Delsarte–Yudin and Cohn–Woo three-point bounds for 26 particles on the sphere S⁵ with the Coulomb repulsion 1/r

N = 26 classical particles lie on the unit sphere in ℝ⁶, and r is the chord between two. The energy E sums 1/r over all 325 pairs, and E₀ is its minimum.

Bounds are rounded outwards (lower ones down, upper ones up). The percentages that pairs and triples leave or close come from the printed bounds.

With t = x·y = 1 − r²/2, a pair has f(t) = 1/(2 − 2t)^(1/2). The zonal polynomials of S⁵ are P₁ = t, P₂ = (6t² − 1)/5, P₃ = (8t³ − 3t)/5, P₄ = (80t⁴ − 48t² + 3)/35, … By the addition theorem, each structure factor S_k = 1 + (1/13) Σ_pairs P_k(t) is a sum of squares. For h = Σ c_k P_k,
E = 338 c₀ − 13 h(1) + Σ_pairs (f − h) + 13 Σ_(k≥1) c_k S_k,
so E₀ ≥ 338 c₀ − 13 h(1) if h ≤ f and c₁, c₂, … ≥ 0.

Where should h touch f? The uniform moments are ⟨t^j⟩ = 0, 1/6, 0, 1/16, … If S₁ to S_m vanished, a particle's 25 partners would have Σ t^j = 26⟨t^j⟩ − 1 = −1, 10/3, −1, 5/8, … up to j = m. Rule m, the Gauss or Radau quadrature for these sums, puts w partners at each root t of a polynomial. As f's derivatives are nonnegative, its Hermite interpolant there is an h ≤ f. Each has c_k ≥ 0, and proves E₀ ≥ 13 Σ w f. The last column is the rule's own 1 + Σ w P_(m+1)(t), which no real configuration can make negative. All entries are calculated from the unrounded t and w.
m | polynomial | t (w) | f(t) | lower bound | S_(m+1)
1 | 25t + 1 | −1/25 (25) | 0.6934 | 225.34 | −4.0
2 | (t + 1)(72t − 7) | −1 (3.13), 0.097 (21.87) | 0.5000, 0.7442 | 231.94 | −3.4
3 | 57t² + 15t − 7 | −0.506 (9.44), 0.243 (15.56) | 0.5762, 0.8126 | 235.075 | 0.11
At m = 4 the rule needs w = −0.13 at t = −1. Rule 3 has S₅ = 2.4, S₆ = 1.6, S₇ = 0.014, S₈ = 0.82, S₉ = 1.3, and nothing negative up to k = 16, so by duality those degrees add nothing.

For an explicit h of degree 3, round the nodes to −0.5, −0.5, 0.25, 0.25 (doubled where h is tangent). Calculated unrounded and shown to 5 decimals, f's divided differences are
order 0: 0.57735, 0.57735, 0.8165, 0.8165
order 1: 0.19245, 0.31886, 0.54433
order 2: 0.16855, 0.30063
order 3: 0.1761
h = 0.57735 + 0.19245(t + 0.5) + 0.16855(t + 0.5)² + 0.1761(t + 0.5)²(t − 0.25)
= 0.70471 + 0.361t + 0.30063t² + 0.1761t³
= 0.75481 + 0.42704 P₁ + 0.25052 P₂ + 0.11006 P₃.
Here f − h = (t + 0.5)²(t − 0.25)² f⁽⁴⁾(ξ)/24 ≥ 0, h(1) = 1.54243 and E₀ ≥ 235.07.

Could real particles follow rule 3? Call its shells A, B. The polynomials ℓ_a = Σ ℓ_ak P_k that are 1 on shell a and 0 on the others are 0.3242 − 1.3357 P₁, 0.6758 + 1.3357 P₁. Sums of their products would be uniform averages, so a pair in shell c, at t, would carry 26 Σ ℓ_ak ℓ_bk P_k(t)/n_k − ℓ_a(1)δ_bc − ℓ_b(1)δ_ac triangles with the other sides a and b, where n_k = 1, 6 counts harmonics. The table uses the unrounded t and ℓ.
ab on c | Gram determinant | count
AA on A | −0.027 | 0.845
AB on A | 0.553 | 7.597
BB on A | 0.567 | 7.961
AA on B | 0.553 | 4.61
AB on B | 0.567 | 4.832
BB on B | 0.852 | 9.727
The count is positive, although a negative determinant forbids the triangle, for AA on A. About one particle, each of its B partners would see others at azimuthal cosines −0.6 (×4.832), 0.195 (×9.727), so (from the unrounded values) their structure factors on S⁴ would start 0, 0, 0.05, 0.81, 2.48, 0.88.

For three distinct particles x, y, z let u = x·y, v = x·z, p = y·z − uv and q = (1 − u²)(1 − v²). The zonal polynomials of the azimuths about x become Q₀ = 1, Q₁ = p, Q₂ = (5p² − q)/4, Q₃ = (7p³ − 3pq)/4, Q₄ = (21p⁴ − 14p²q + q²)/8, Q₅ = (33p⁵ − 30p³q + 5pq²)/8, … Averaged over triples, M_k[i, j] = 24⟨u^i v^j Q_k⟩ + ⟨u^(i+j) (1 − u²)^k⟩ is positive semidefinite, by the same addition theorem, and the Gram determinant requires q ≥ p². A semidefinite program adds this up to total degree D, and interval arithmetic verifies its bound.
D | moments | nearest shells t (w) with w > 0.06, uncertified | lower bound | seconds
6 | 22 | −0.51 (9.4), 0.24 (15.6) | no gain | 0.1
8 | 40 | −0.51 (9.4), 0.24 (15.6) | no gain | 0.4
10 | 66 | −0.66 (0.2), −0.5 (9.2), −0.05 (0.1), 0.24 (15.5) | 235.086 | 0.97
12 | 101 | −0.68 (0.1), −0.51 (9.1), −0.31 (0.3), 0.18 (0.3), 0.25 (15.2) | 235.088 | 3.9
14 | 146 | −0.56 (1.3), −0.5 (8), −0.17 (0.1), 0.24 (15.4) | 235.089 | 6.5
16 | 203 | −0.61 (0.5), −0.5 (8.9), −0.21 (0.1), 0.18 (0.3), 0.24 (15.2) | no gain | 27

The best of 1000 numerical descents has, numerically, 2 kinds of site (16 + 10). Its pairs lie at t = −0.523 (×80), −0.504 (×5), −0.446 (×40), 0.214 (×80), 0.248 (×40), 0.277 (×80), where f = 0.5729, 0.5766, 0.5881, 0.7976, 0.8154, 0.8317 (at the unrounded t). Its verified energy gives 235.089 ≤ E₀ ≤ 235.198. Random positions average 252.22, so the correlation energy (the amount that the upper bound saves) is 17.02. Pairs alone leave 0.72% of the correlation energy. Triples close 0% of that at D = 6, 0% at D = 8, 8.9% at D = 10, 10.6% at D = 12, 11.4% at D = 14 and 11.4% at D = 16, leaving 0.64%.

At D = 10 the gain over pairs (uncertified) falls to under 1% without q ≥ p², 91% without M₀, 28% without M₁ and under 1% without M₂. It stays above 95% without any one of M₃, M₄ and M₅. At D = 16, S₁ to S₅ are 0, 0, 0.0019, 0.12, 2.4 in the relaxed optimum (where 0 means under 10⁻⁴) and 6.0×10⁻⁶, 0.0054, 0.056, 0.093, 2.3 in the trial. On the trial, the certificate's slack comes from M₂ (43%), penalized triangles (19%), M₁ (17%), M₃ (16%) and smaller terms (5%). No pair's slack can exceed the gap, so interval bounds on it show that a ground state has every r ≥ 0.33.